Anisotropic two-mode Rabi model: which of two sectors lies lower

A doublet (σz = ±1, σ₊ = σ₋† = |↑⟩⟨↓|) couples to untruncated oscillators a and b. In units of a's quantum,
H = a†a + b†b + σz + 0.1(abσ₊ + a†b†σ₋) + 0.6(a†b†σ₊ + abσ₋).
E₁ is the lowest energy among the states that H connects to |0,0,↓⟩ (no quanta in a, none in b), and E₂ the same for |1,0,↓⟩. Enclose E₂ − E₁.

Bounds are rounded outwards (lower ones down, upper ones up), and pivots are rounded down. Gaps come from the printed numbers.

First sector. abσ₊ annihilates |0,0,↓⟩, and a†b†σ₊ and a†b†σ₋ alternately generate |0,0,↓⟩, |1,1,↑⟩, |2,2,↓⟩, |3,3,↑⟩, |4,4,↓⟩, …. In this chain d(n) = ⟨n|H|n⟩ and β(n) = ⟨n−1|H|n⟩², counting sites from 0.
|2j,2j,↓⟩: d(2j) = 2j + 2j − 1 = 4j − 1, β(2j) = 0.01(2j)².
|2j+1,2j+1,↑⟩: d(2j+1) = (2j+1) + (2j+1) + 1 = 4j + 3, β(2j+1) = 0.36(2j+1)².
Thus d = −1, 3, 3, 7, 7, 11, 11, 15, … and β = 0, 0.36, 0.04, 3.24, 0.16, 9, 0.36, 17.64, ….

Second sector. abσ₊ annihilates |1,0,↓⟩, and a†b†σ₊ and a†b†σ₋ alternately generate |1,0,↓⟩, |2,1,↑⟩, |3,2,↓⟩, |4,3,↑⟩, |5,4,↓⟩, ….
|2j+1,2j,↓⟩: d(2j) = (2j+1) + 2j − 1 = 4j, β(2j) = 0.01(2j+1)(2j).
|2j+2,2j+1,↑⟩: d(2j+1) = (2j+2) + (2j+1) + 1 = 4j + 4, β(2j+1) = 0.36(2j+2)(2j+1).
Thus d = 0, 4, 4, 8, 8, 12, 12, 16, … and β = 0, 0.72, 0.06, 4.32, 0.2, 10.8, 0.42, 20.16, ….

In the first sector, ψ = (20, −3) has Σψ² = 409 and Σdψ² = −400 + 27 = −373, and the links subtract 2(60√0.36) ≥ 72, so ⟨H⟩ ≤ (−373 − 72)/409 ≤ −1.088. For any weight q > 0, a link can lower the energy by at most qψ(n)² + (β/q)ψ(n−1)², by a completed square. So H ≥ diag R, with R(n) = d(n) − q(n) − β(n+1)/q(n+1) and q(0) = 0. In the second sector, q(2j) = 2j+1 and q(2j+1) = 1.6(2j+2) give, for n ≥ 1,
R(2j) = 4j − (2j+1) − 0.225(2j+1) = 1.55j − 1.225,
R(2j+1) = 4j + 4 − 1.6(2j+2) − 0.01(2j+2) = 0.78j + 0.78.
Beyond site 3, R(n) ≥ R(4) = 1.875 ≥ x = −0.175, so there the pivots of H − x, eliminated inwards by p(n) = d(n) − x − β(n+1)/p(n+1), are at least q(n). From q(4) = 5, rounding down:
p(3): 8.175 − 0.2/5 → 8.135
p(2): 4.175 − 4.32/8.135 → 3.643
p(1): 4.175 − 0.06/3.643 → 4.158
p(0): 0.175 − 0.72/4.158 → 0.001
All are positive, so E₂ ≥ −0.175 > −1.088 ≥ E₁.

Conversely, for E₂, ψ = (10, −2) has Σψ² = 104 and Σdψ² = 16 = 16, and the links subtract 2(20√0.72) ≥ 33.94, so ⟨H⟩ ≤ (16 − 33.94)/104 ≤ −0.172. For E₁, q(2j) = 1.6(2j) and q(2j+1) = 1.6(2j+1) give
R(2j) = 4j − 1 − 1.6(2j) − 0.225(2j+1) = 0.35j − 1.225,
R(2j+1) = 4j + 3 − 1.6(2j+1) − 0.00625(2j+2) = 0.7875j + 1.3875.
Beyond site 3, R(n) ≥ R(4) = −0.525 ≥ x = −1.09, and from q(4) = 6.4:
p(3): 8.09 − 0.16/6.4 → 8.065
p(2): 4.09 − 3.24/8.065 → 3.688
p(1): 4.09 − 0.04/3.688 → 4.079
p(0): 0.09 − 0.36/4.079 → 0.001
Hence 0.913 ≤ E₂ − E₁ ≤ −0.172 + 1.09 = 0.918.

With more digits, and the two gaps' sum relative to the splitting of about 0.915:
last site kept | E₁ | E₂ | both gaps/splitting | decided | time
1 | [−1.08833, −1.08806] | [−0.17336, −0.17255] | 0.0012 | yes | 4 ms
2 | [−1.088310, −1.088268] | [−0.17324, −0.17312] | 1.8e-4 | yes | 7 ms
3 | [−1.088290688, −1.088290610] | [−0.17321273, −0.17321225] | 6.1e-7 | yes | 6 ms
So 0.91507788 ≤ E₂ − E₁ ≤ 0.91507844 from the last row, against 1 without the coupling. The last row's upper states have ⟨a†a⟩ ≈ 0.0213, ⟨b†b⟩ ≈ 0.0213 and ⟨σz⟩ ≈ −0.958, against ⟨a†a⟩ ≈ 1.04, ⟨b†b⟩ ≈ 0.0404 and ⟨σz⟩ ≈ −0.920 (uncertified).

With the couplings scaled by λ:
λ | E₂ − E₁
0.25 | [0.994, 0.995]
0.5 | [0.977, 0.978]
0.75 | [0.951, 0.952]
1 | [0.915, 0.916]
1.25 | [0.871, 0.872]
1.5 | [0.820, 0.821]
2 | [0.702, 0.703]